Seven quantum particles joined as a network of 8 bonds: bounds from springs

Seven distinguishable particles of mass 1 move in the three-dimensional continuum at zero total momentum. They are bonded along 12, 26, 27, 34, 36, 37, 45, 67, and H = Σpᵢ²/2mᵢ + Σ_bonds v(r), with ħ = 1. Bound the ground-state energy E for v = ln r and v = r⁴.

Bounds are rounded outwards (lower ones down, upper ones up), and the constants in their formulas in the safe direction; error margins can move even an exact value by one in its last digit. Percentages come from the printed numbers.

If the kinetic energy is at least Σap², with each p conjugate to its bond, then E is at least the sum of the lowest levels e(a) of ap² + v. The naive split divides each particle's 1/2m equally among its bonds. Any springs kr²/2 on the bonds give a split that wastes nothing: if their ground state has ⟨r²⟩ = (3/2)D on a bond, then a = kD²/2 and p = Σₗ⟨rₗ·r⟩pₗ/⟨r²⟩ (optimized Hall–Post). In the tables D, a and e are rounded down in turn, and sums count each bond of a row. For k = 1 the normal modes' z = ω² solve (z − 1)(z − 4)(z⁴ − 11z³ + 40z² − 52z + 14) = 0, and are 0.359, 1, 2.28, 3.59, 4, 4.78, so Σω = ΣD ≈ 9.19.
bonds | naive a | D | a
12 | 1/2 + 1/6 = 2/3 | 1.32670 | 0.88006
26, 27 | 1/6 + 1/6 = 1/3 | 1.06438 | 0.56645
34 | 1/6 + 1/4 = 5/12 | 1.25635 | 0.78920
36, 37 | 1/6 + 1/6 = 1/3 | 1.06019 | 0.56200
45 | 1/4 + 1/2 = 3/4 | 1.35538 | 0.91852
67 | 1/6 + 1/6 = 1/3 | 0.99999 | 0.49999

For v = ln r, scaling gives e(a) ≥ 1.04433 + (ln a)/2. The best springs obey k ∝ 1/D, solved by iteration (0.06 s) and rounded.
bond | naive e | e at k = 1 | tuned k | D | a | e
12 | 0.8415 | 0.98044 | 0.61 | 1.67557 | 0.85629 | 0.96675
26 (×2) | 0.4950 | 0.76014 | 0.92 | 1.11272 | 0.56954 | 0.76286
34 | 0.6065 | 0.92596 | 0.67 | 1.52192 | 0.77594 | 0.91748
36 (×2) | 0.4950 | 0.75620 | 0.92 | 1.10805 | 0.56477 | 0.75866
45 | 0.9004 | 1.00183 | 0.57 | 1.78630 | 0.90939 | 0.99683
67 | 0.4950 | 0.69774 | 1 | 1.02062 | 0.52083 | 0.71816
Summing over bonds gives E ≥ 4.8234 (naive), 6.63865 (k = 1) and 6.64226 (tuned k). Parabolas α + 0.426 kr²/2 that touch v lie above it, so envelope theory gives Σα + (3/2)Σω ≤ 0.3085 + 12.2503 × √0.426, and E ≤ 8.3042. A Gaussian with variances sD has ⟨H⟩ ≤ 3.0626/s + 4 ln s + 3.8964, so E ≤ 6.8283 at s = 0.766. Write it as exp(−ρ²/4s). Any function of this hyperradius ρ sees at most −0.68058∇² + 8 ln ρ − 7.4387 in 18 dimensions, the operator that reproduces those terms, so E ≤ 6.7915.
Thus 6.64226 ≤ E ≤ 6.7915. Relative to ⟨T⟩ = 4, the three splits fall short by 49%, 3.8% and 3.7%, and the envelope misses by 38%. Tuning the springs closes 2% of the gap left at k = 1.

For v = r⁴, scaling gives e(a) ≥ 3.79967 a^(2/3). The best springs obey k ∝ D, solved by iteration (0.06 s) and rounded.
bond | naive e | e at k = 1 | tuned k | D | a | e
12 | 2.899 | 3.48942 | 0.99 | 1.33976 | 0.88850 | 3.51170
26 (×2) | 1.826 | 2.60127 | 0.85 | 1.15415 | 0.56612 | 2.60026
34 | 2.119 | 3.24491 | 0.95 | 1.29286 | 0.79395 | 3.25792
36 (×2) | 1.826 | 2.58763 | 0.85 | 1.14991 | 0.56197 | 2.58754
45 | 3.136 | 3.59036 | 1 | 1.35746 | 0.92134 | 3.59770
67 | 1.826 | 2.39361 | 0.81 | 1.09764 | 0.48794 | 2.35499
Summing over bonds gives E ≥ 17.284 (naive), 23.09610 (k = 1) and 23.09791 (tuned k). Parabolas α + 4.05 kr²/2 that touch v lie below it, so envelope theory gives Σα + (3/2)Σω ≥ −6.591 + 13.077 × √4.05, and E ≥ 19.725. A Gaussian with variances sD has ⟨H⟩ ≤ 3.2693/s + 177.35 s², so E ≤ 23.390 at s = 0.21. Functions of its hyperradius see at most −0.72652∇² + 0.49264 ρ⁴ in 18 dimensions, so E ≤ 23.313.
Thus 23.09791 ≤ E ≤ 23.313. Relative to the best upper bound, the three splits fall short by 26%, 0.93% and 0.92%, and the envelope misses by 15%. Tuning the springs closes under 1% of the gap left at k = 1.